Vibrational levels v = 0 to 3 of ⁸⁹Y³⁷Cl

The ¹Σ⁺ state of ⁸⁹Y³⁷Cl, not rotating, is modelled in cm⁻¹ on the whole line by

H = −1.091 d²/dx² + V, V = 30760y² − 500y³ + 1400y⁴ − 600y⁵, y = 1 − e⁻ˣ < 1.

Here x = 1.3(r − 2.411) for a bond length r in Å, and the reduced mass 26.11 u gives the kinetic coefficient K = 1.091. V was fitted to CCSD(T)/def2-TZVPP energies from 2.18 to 2.71 Å (rms error 1 cm⁻¹ about its unrounded minimum) and made to keep a single well outside that range; the rounded numbers define H.

Enclose the eigenvalues E₀ < … < E₃. Could a single Morse curve have these 4 levels? All claims are about this model, not about experiment.

Bounds, including derived ones and any figure marked "at least", are rounded outwards (lower ones down, upper ones up). Unless stated otherwise, widths and differences come from the printed numbers.

A lower bound on E₃ from a trial function needs one on E₄ first. The Morse curve M = 30700y² lies under V, since V − M ≈ 60y² − 500y³ + 1400y⁴ − 600y⁵ is never negative for y ≤ 1 (Sturm's theorem). Its levels, 366.0257(v + ½) − 1.091(v + ½)², are lower bounds by the min–max principle: E₀ ≥ 182.7, E₁ ≥ 546.5, E₂ ≥ 908.2, E₃ ≥ 1267.7 and E₄ ≥ 1625.0.

As trial functions take φ_v = exp(−(167.564 − v)x − 168.1e⁻ˣ) L_v^(335.128 − 2v)(336.2e⁻ˣ), with L a Laguerre polynomial. They are the eigenfunctions of a Morse curve close to 30829(y − 0.000214)², and their mean energies ε and variances σ² are rational. Kato's inequalities, ε − σ²/(β − ε) ≤ E_v ≤ ε + σ²/(ε − α) for E_(v−1) ≤ α < ε < β ≤ E_(v+1), pass each level's best bound so far to its neighbour. Going down, the first step is 1269.560670 − 1.5767/(1625.0 − 1269.560670) for E₃. Going up from E₀ ≤ 182.95209, the first step is 547.245849 + 0.53112/364.293759 for E₁.

v | ε | σ² | lower | upper
0 | 182.952089 | 0.2957 | 182.95127 | 182.95209
1 | 547.245849 | 0.53112 | 547.24438 | 547.24731
2 | 909.449507 | 0.68431 | 909.44760 | 909.45140
3 | 1269.560670 | 1.5767 | 1269.55623 | 1269.56505

Lehmann's method uses all functions at once: if (H − λ)(H − 1625.0) is negative on a j-dimensional space, at least j levels lie between λ and 1625.0, and as at most 4 lie below that, E_(4−j) > λ. Take exp(−(164.564 + k)x − 168.1e⁻ˣ) for k = 0, …, N − 1, which span φ₀ to φ₃ at N = 4. With Ritz values from above, the widths, in parts per million of the fundamental (364.3 cm⁻¹), are as follows. The first row is the table above, and the others are taken before rounding. Only the first row's time includes optimizing the exponents.

functions | E₀ | E₁ | E₂ | E₃ | time
one each | 2.3 | 8.0 | 10 | 24 | 400 ms
N = 4 | 0.028 | 0.44 | 2.1 | 11 | 8 ms
N = 8 | <0.001 | <0.001 | <0.001 | 0.0012 | 10 ms
N = 12 | <0.001 | <0.001 | <0.001 | <0.001 | 10 ms

Combining the same 4 functions divides the width by 82 for E₀, and by 2.2 for E₃. For v = 1, ε is provably below E_v (by 9.1×10⁻⁵), so the mean alone would have been a false upper bound. The best of these enclosures for ⁸⁹Y³⁷Cl, rounded outwards, are:

v | E_v | E_v − 2E_(v−1) + E_(v−2)
0 | [182.95142, 182.95143] | –
1 | [547.24594, 547.24595] | –
2 | [909.44928, 909.44929] | [−2.09120, −2.09116]
3 | [1269.55893, 1269.55894] | [−2.09371, −2.09367]

A Morse spectrum has equal second differences, so these levels are not one. Extrapolating it from the lowest three gives 3E₂ − 3E₁ + E₀ for v = 3. That lies in [1269.56141, 1269.56148], and is too high by at least 0.0024 cm⁻¹.

Gaps and ratios use the printed bounds unless stated. Intermediate decimals and uncertified values are each rounded from full precision.